H in a magnetic field of 2.5 and in a cavity of radius 2: a short moment bootstrap, with its complete proof

An electron moves at distance r from a charge 1 fixed at the origin, and at distance ρ from the z axis. A magnetic field of strength 2.5 is parallel to z. In the symmetric gauge, and with spin left out, it adds 2.5²/8 times the squared distance from the axis. A hard wall confines it to r ≤ 2. E is the lowest level with angular momentum 0 about the z axis. In atomic units
  H = −∇²/2 + V, with V = 25ρ²/32 − 1/r.
A large variational calculation gives a computed E, which guides the searches but is not used in the proofs. The task is to bound E from both sides without a basis set, by a proof that can be checked by hand.

The configurations are 0 ≤ ρ ≤ r ≤ 2. The lowest state is unique and has no nodes, so it is a function of r and ρ. With Δ = ∇²,
  |∇r|² = 1, |∇ρ|² = 1, ∇r·∇ρ = ρ/r, Δr = 2/r, Δρ = 1/ρ.

Let ψ be the lowest state, ⟨X⟩ the mean of X with weight |ψ|², and g = ∇ ln ψ. For any function f, ⟨f(H − E)⟩ = 0, which after integrating by parts reads
  ⟨f|g|²/2 + f(V − E) − Δf/4⟩ = 0.
For any vector field Y, integrating by parts gives
  ⟨Y·g + div Y/2⟩ = 0,
where div(h∇v) = ∇h·∇v + hΔv. Here Y and ∇f must stay bounded near the charges, have no jumps, and grow at most like a power, so that no boundary term is left. The bootstrap keeps a few of these identities, forgets that they come from a wave function, and allows any probability distribution of the configuration and of g that satisfies them. The bound is the lowest energy of any allowed distribution. An identity that this distribution already satisfies can't improve it alone. One that it violates may not either, if other distributions tie with it. To prove a bound, add the identities with multipliers, so that f and Y become sums. Completing the square in g gives
  ⟨f(V − E) − Δf/4 + div Y/2 − |Y|²/(2f)⟩ ≤ 0, provided that f ≥ 0.
So if the function in these brackets is nowhere negative with E₀ in place of E, then (E − E₀)⟨f⟩ ≥ 0, and E ≥ E₀. “Proved” means that this was verified rigorously for all configurations by Bernstein subdivision. Proved bounds are rounded outwards. Limits are for ε → 0⁺, and a vanishing probability can still add to a mean that is large there. The distributions are rounded, so they meet even the kept identities only to within about 3% of their terms.

Each round scans a list of 10 simple identities for single additions, taking each f with its matching Y. It also looks for groups, by adding all the identities up to some degree and, if they gain, dropping the least useful in turn. It sets aside additions that gain too little, are numerically doubtful, or would bring more than 6 new identities or 10 in all. Of the rest it keeps the one with the largest estimate of ln(old gap/new gap)/(n + 1), even if another has a better bound. Here n is the number of identities added, and the gap is to the computed E. Any other additions shown are picked afterwards, and only if their bounds are worse and don't nearly tie. The tests on the distributions also come afterwards, and play no part in the choice.

Start with (1) and (2):
  (1) f = 1: ⟨|g|²⟩/2 + 25⟨ρ²⟩/32 − ⟨1/r⟩ − E = 0.
  (2) Y = ∇r: ⟨∇r·g⟩ + ⟨1/r⟩ = 0.
With f = 1 and Y = ∇r, E ≥ −0.5 is proved.
The allowed distribution with the lowest energy is about this one (computed), which no wave function has:
  probability 1 at r = 1, ρ = 0 (along the axis), with g = −∇r

Round 1. Some of the candidate identities, tested on this distribution with E = −0.5:
  (3) f = r: ⟨r|g|²⟩/2 − ⟨1/r⟩/2 − 1 + 25⟨rρ²⟩/32 − E⟨r⟩ = 0.
    Here the left side is 0.50 − 0.50 − 1.00 + 0 + 0.50 ≈ −0.50.
  (4) Y = ρ∇ρ: ⟨ρ∇ρ·g⟩ + 1 = 0.
    Here the left side is 0 + 1.00 ≈ 1.00.
  (5) f = ρ²: ⟨ρ²|g|²⟩/2 − 1 − ⟨ρ²/r⟩ + 25⟨ρ⁴⟩/32 − E⟨ρ²⟩ = 0.
    Here the left side is 0 − 1.00 + 0 + 0 + 0 ≈ −1.00.
  (6) Y = ρ²∇r: ⟨ρ²∇r·g⟩ + 2⟨ρ²/r⟩ = 0.
    Here the left side is 0 + 0 ≈ 0.00.
  (7) Y = r²∇r: ⟨r²∇r·g⟩ + 2⟨r⟩ = 0.
    Here the left side is −1.00 + 2.00 ≈ 1.00.
  (8) Y = rρ∇ρ: ⟨rρ∇ρ·g⟩ + ⟨r⟩ + ⟨ρ²/r⟩/2 = 0.
    Here the left side is 0 + 1.00 + 0 ≈ 1.00.
Adding identities to those kept so far would give (computed):
  (3) and (4): E ≥ 0.09
  (5) and (6): E ≥ −0.27
  (7): no gain (meaning under about 1% of what is left to gain)
  (8): E ≥ −0.10
Keep (3) and (4). Leaving one of them out would give, for example (computed):
  (3) alone: no gain
  (4) alone: E ≥ −0.03
With f = 1 − 0.15r and Y = 0.925∇r + 0.527ρ∇ρ, E ≥ 0.093 is proved.
The allowed distribution with the lowest energy is about this one (computed), which no wave function has:
  probability 0.724 at r = 0.67, ρ = 0.67 (perpendicular to the axis), with g = −1.03∇r − 0.393∇ρ
  probability 0.22 at r = 2, ρ = 0 (at the wall, along the axis), with g = −1.32∇r
  probability 0.056 at r = 2, ρ = 2 (at the wall, perpendicular to the axis), with g = −1.32∇r − 1.51∇ρ
  probability 0.25ε at r = ε, ρ = 0 (at the origin, along the axis), with g = −0.925∇r

Round 2. Some of the candidate identities, tested on this distribution with E = 0.093:
  (6) as above.
    Here the left side is −1.10 + 1.19 ≈ 0.09.
  (9) Y = r∇r: ⟨r∇r·g⟩ + 3/2 = 0.
    Here the left side is −1.59 + 1.50 ≈ −0.09.
  (8) as above.
    Here the left side is −1.10 + 1.04 + 0.30 ≈ 0.24.
  (5) as above.
    Here the left side is 1.23 − 1.00 − 0.60 + 0.81 − 0.05 ≈ 0.39.
  (7) as above.
    Here the left side is −2.26 + 2.07 ≈ −0.19.
Adding identities to those kept so far would give (computed):
  (6): E ≥ 0.096
  (8) and (9): E ≥ 0.136
  (5) and (6): E ≥ 0.127
  (8): E ≥ 0.102
  (9): no gain
  (7): E ≥ 0.103
Keep (8) and (9). The optimum is near f = 1 + 0.481r and Y = (1.24 + 0.757r)∇r + (0.245ρ + 0.651rρ)∇ρ.
One more round was tried, but did not end in a better proved bound. The best bound proved along the way, by Bernstein subdivision, is E ≥ 0.133, with f = 1 + 0.433r and Y = (1.217 + 0.7r)∇r + (0.269ρ + 0.6rρ)∇ρ.

For a short proof, settle for E₀ = 0.12. Try larger and larger scales for the multipliers, rounding them to whole numbers one at a time and optimizing the rest again. The shortest proof found has f = 23 + 10r and Y = (28 + 16r)∇r + (6ρ + 14rρ)∇ρ. Then
  Δf = 20/r
  div Y = 56/r + 60 + 28r + 14ρ²/r
  |Y|² = (28 + 16r)² + (6ρ + 14rρ)² + 2ρ(28 + 16r)(6ρ + 14rρ)/r
  U = f(V − E₀) − Δf/4 + div Y/2 = 17.24 + 12.8r + 7ρ²/r + 17.96875ρ² + 7.8125rρ²
No term of f is negative, so it remains to show that 2fU ≥ |Y|². Multiply by D = 400r, which is positive:
  2DU = 13792r + 10240r² + 5600ρ² + 14375rρ² + 6250r²ρ²
  D|Y|² = 313600r + 358400r² + 134400ρ² + 102400r³ + 404800rρ² + 246400r²ρ² + 78400r³ρ²
  N = D(2fU − |Y|²) = 3616r + 15040r² − 5600ρ² − 18175rρ² + 41100r²ρ² − 15900r³ρ²
Put r = 2v and ρ = 2vw, with 0 ≤ v ≤ 1 and 0 ≤ w ≤ 1. Then
  N = 7232v + 60160v² − 22400v²w² − 145400v³w² + 657600v⁴w² − 508800v⁵w²
Rounding each coefficient down gives N ≥ 200Q, where
  Q = vQ₁
  Q₁ = 36 + 300v − 115vw² − 750v²w² + 3250v³w² − 2550v⁴w² = 12(1 − w²)(3 + 25v) + 2257v³w²(1 − v) + w²(1 − v)³(36 + 293v) + 21v²w² + 150v³w²
In the final forms, every term is a product of squares and of factors that are nonnegative in the allowed ranges, so N ≥ 0 everywhere, and E ≥ 0.12.

For an upper bound, try ψ = P, with P equal to (4 − r²) times a polynomial. With the parameters optimized (computed), a constant polynomial gives 0.913. Add up to three more terms, one at a time, for as long as each closes at least 5% of the gap to the computed E and leaves the working short.
For the first of them, eight candidates are tried. The best, and a few of those that do clearly worse, would give:
  r²: 0.499
  ρ⁴: 0.714
  r: 0.372
  ρ²: 0.559
Keep r.
The other seven are tried for the next term, and are listed in the same way:
  rρ²: 0.366
  r² − ρ²: 0.350
  r²: 0.299
  r³: 0.306
Keep r².
The other six are tried for the next term, and are listed in the same way:
  ρ⁴: 0.294
  rρ²: 0.291
  r² − ρ²: 0.289
  r³: 0.297
  r⁴: 0.297
Keep r² − ρ².

Take S = 0 and P = (4 − r²)(46 − 39r + 11r² − 2ρ²). By the variational principle E ≤ ⟨WP² + |∇P|²/2⟩/⟨P²⟩, where ⟨X⟩ is now the mean of X over the allowed region. Here
  W = V + ΔS/2 − |∇S|²/2 = 25ρ²/32 − 1/r
  P² = 33856 − 57408r + 23600r² − 2944ρ² + 14976r³ + 2496rρ² − 16212r⁴ + 768r²ρ² + 64ρ⁴ + 3276r⁵ − 1248r³ρ² + 1565r⁶ + 168r⁴ρ² − 32r²ρ⁴ − 858r⁷ + 156r⁵ρ² + 121r⁸ − 44r⁶ρ² + 4r⁴ρ⁴
  |∇P|²/2 = 12168 + 624r + 2496ρ²/r − 18244r² + 192ρ² + 6396r³ − 3120rρ² + 14041r⁴/2 + 608r²ρ² − 64ρ⁴ − 5148r⁵ + 936r³ρ² + 968r⁶ − 344r⁴ρ² + 24r²ρ⁴
Averaged over directions, ρ² → 2r²/3, ρ⁴ → 8r⁴/15 and ρ⁶ → 16r⁶/35. The radial integral has the weight r², with r from 0 to 2. Every integrand is then a polynomial.
With the exact means, ⟨P²⟩ ≈ 1146 and ⟨WP² + |∇P|²/2⟩ ≈ 330.9, which proves E ≤ 0.289.

Together, 0.12 ≤ E ≤ 0.289, a window of 0.169.